40 particles with the Yukawa repulsion exp(−2r)/r in a periodic 2D cell

40 identical classical particles lie in a periodic cell of area 40, which is a rhombus with cos γ = 1/4. They and their images interact by v(r) = exp(−2r)/r. Enclose e₀, the least value of the energy per particle e.

Bounds, including those on the frustration, are rounded outwards (lower ones down, upper ones up). Gaps come from the printed bounds.

The edges are 6.427, 6.427, and the wave exp(2πik·x) with indices (n₁ n₂) has k² = q/77.46, where q = 2n₁² + 2n₂² − n₁n₂. Take Ewald's split v = s + w with s = ∫ exp(−τr²) exp(−1/τ) dτ/√(πτ) over τ > π, and let a hat denote the Fourier transform. Then e = b + ½ Σ s(r) + ½ Σ m ŵ(k). The first sum is over a particle's partners and images, averaged over particles, and the second over k ≠ 0, with m = |Σ exp(2πik·x)|²/1600. The constant is b = [ŵ(0) − w(0)]/2 = 0.36505. Both sums are nonnegative, so e₀ ≥ 0.3650.

A Bravais lattice fits if its reciprocal basis has integer indices with determinant ±40. The best found are:
basis | q | first three r (partners) | ½ Σ s | ½ Σ m ŵ | e, at most
(4 −4) (3 7) | 80, 95 | 1.016 (2), 1.107 (4), 1.814 (4) | 0.015895 | 0.013861 | 0.39481
(5 5) (2 −6) | 75, 92 | 0.984 (2), 1.09 (2), 1.175 (2) | 0.01730 | 0.01499 | 0.39734
(1 −6) (6 4) | 80, 80 | 1.016 (4), 1.245 (2), 1.607 (2) | 0.01765 | 0.01529 | 0.39799
(5 5) (3 −5) | 75, 83 | 0.984 (2), 1.035 (2), 1.285 (2) | 0.01861 | 0.01607 | 0.39973
None of 304 numerical descents beats the first.

Following Delsarte and Yudin, move a function g(x) = Σ g_k cos(2πk·x)/40 from the first sum to the second. Both stay nonnegative if g lies below s summed over images and g_k ≥ −ŵ(k), and the bound rises by [g₀ − g(0)]/2. Linear programs find g, and Taylor bounds on boxes prove the inequality. Gaps are relative to the 0.0298 between b and the upper bound. Unused waves have g_k = 0, so their ½ Σ m ŵ is dropped, which is listed for the best trial on the same scale. The relaxed (dual) optimum can give an unused wave an impossible m ≤ −0.002, and the first with k² < 5.5 is named.
q up to | waves | lower bound | gap | dropped | violated | seconds
23 | 40 | 0.3678 | 91% | 47% | m(3 3) = −0.60 | 0.2
50 | 86 | 0.3770 | 60% | 47% | m(5 3) = −0.35 | 0.2
83 | 138 | 0.3802 | 49% | 23% | m(7 −1) = −0.024 | 0.8
173 | 284 | 0.39356 | 4.2% | under 0.1% | m(9 6) = −0.13 | 0.99
257 | 420 | 0.39391 | 3.0% | under 0.1% | m(11 7) = −0.033 | 1.9
383 | 630 | 0.39393 | 3.0% | under 0.1% | m(14 0) = −0.056 | 3.0
So 0.39393 ≤ e₀ ≤ 0.39481.

Some waves of the best certificate, with m averaged over those related by symmetry (uncertified; 0 means zero within the solvers' tolerance):
indices | number | q | k | ŵ | ŵ + g_k | m, relaxed | m, trial
(1 0) | 4 | 2 | 0.161 | 1.04 | 1.08 | 0 | 0
(1 1) | 2 | 3 | 0.197 | 0.930 | 0.963 | 0 | 0
(1 −1) | 2 | 5 | 0.254 | 0.755 | 0.782 | 0 | 0
(5 −2) | 4 | 68 | 0.937 | 0.0133 | 0.0027 | 0 | 0
(6 1) | 4 | 68 | 0.937 | 0.0133 | 0.0027 | 0 | 0
(6 0) | 4 | 72 | 0.964 | 0.0108 | 0.0013 | 0 | 0
(6 3) | 4 | 72 | 0.964 | 0.0108 | 0.0011 | 0 | 0
(5 5) | 2 | 75 | 0.984 | 0.00922 | 0.00061 | 0 | 0
(4 −4) | 2 | 80 | 1.016 | 0.00713 | 4.0×10⁻⁷ | 0 | 1
(6 −1) | 4 | 80 | 1.016 | 0.00713 | 0 | 0.072 | 0
(6 4) | 4 | 80 | 1.016 | 0.00713 | 0 | 0.14 | 0
(5 −3) | 4 | 83 | 1.035 | 0.00613 | 0 | 0.18 | 0
(6 −2) | 4 | 92 | 1.090 | 0.00390 | 0 | 0.30 | 0
(6 5) | 4 | 92 | 1.090 | 0.00390 | 0 | 0.29 | 0
(7 2) | 4 | 92 | 1.090 | 0.00390 | 0 | 0.087 | 0
(7 1) | 4 | 93 | 1.096 | 0.00371 | 0 | 0.26 | 0
(7 3) | 4 | 95 | 1.107 | 0.00336 | 0 | 0.069 | 1
(7 0) | 4 | 98 | 1.125 | 0.00290 | 0 | 0.11 | 0
(5 −4) | 4 | 102 | 1.148 | 0.00238 | 0 | 0.0095 | 0
(7 4) | 4 | 102 | 1.148 | 0.00238 | 0.00014 | 0 | 0
(11 −1) | 4 | 255 | 1.814 | 2.11×10⁻⁶ | 5.9×10⁻⁵ | 0 | 1
Over all waves, and from unrounded values, the trial's ½ Σ (ŵ + g_k) m is 17% of the gap, with 14% from (11 −1), and its pairs' s − g is the rest.

The infinite triangular crystal has e = 0.393543. This cell provably frustrates it, by between 0.00038 and 0.0013 per particle.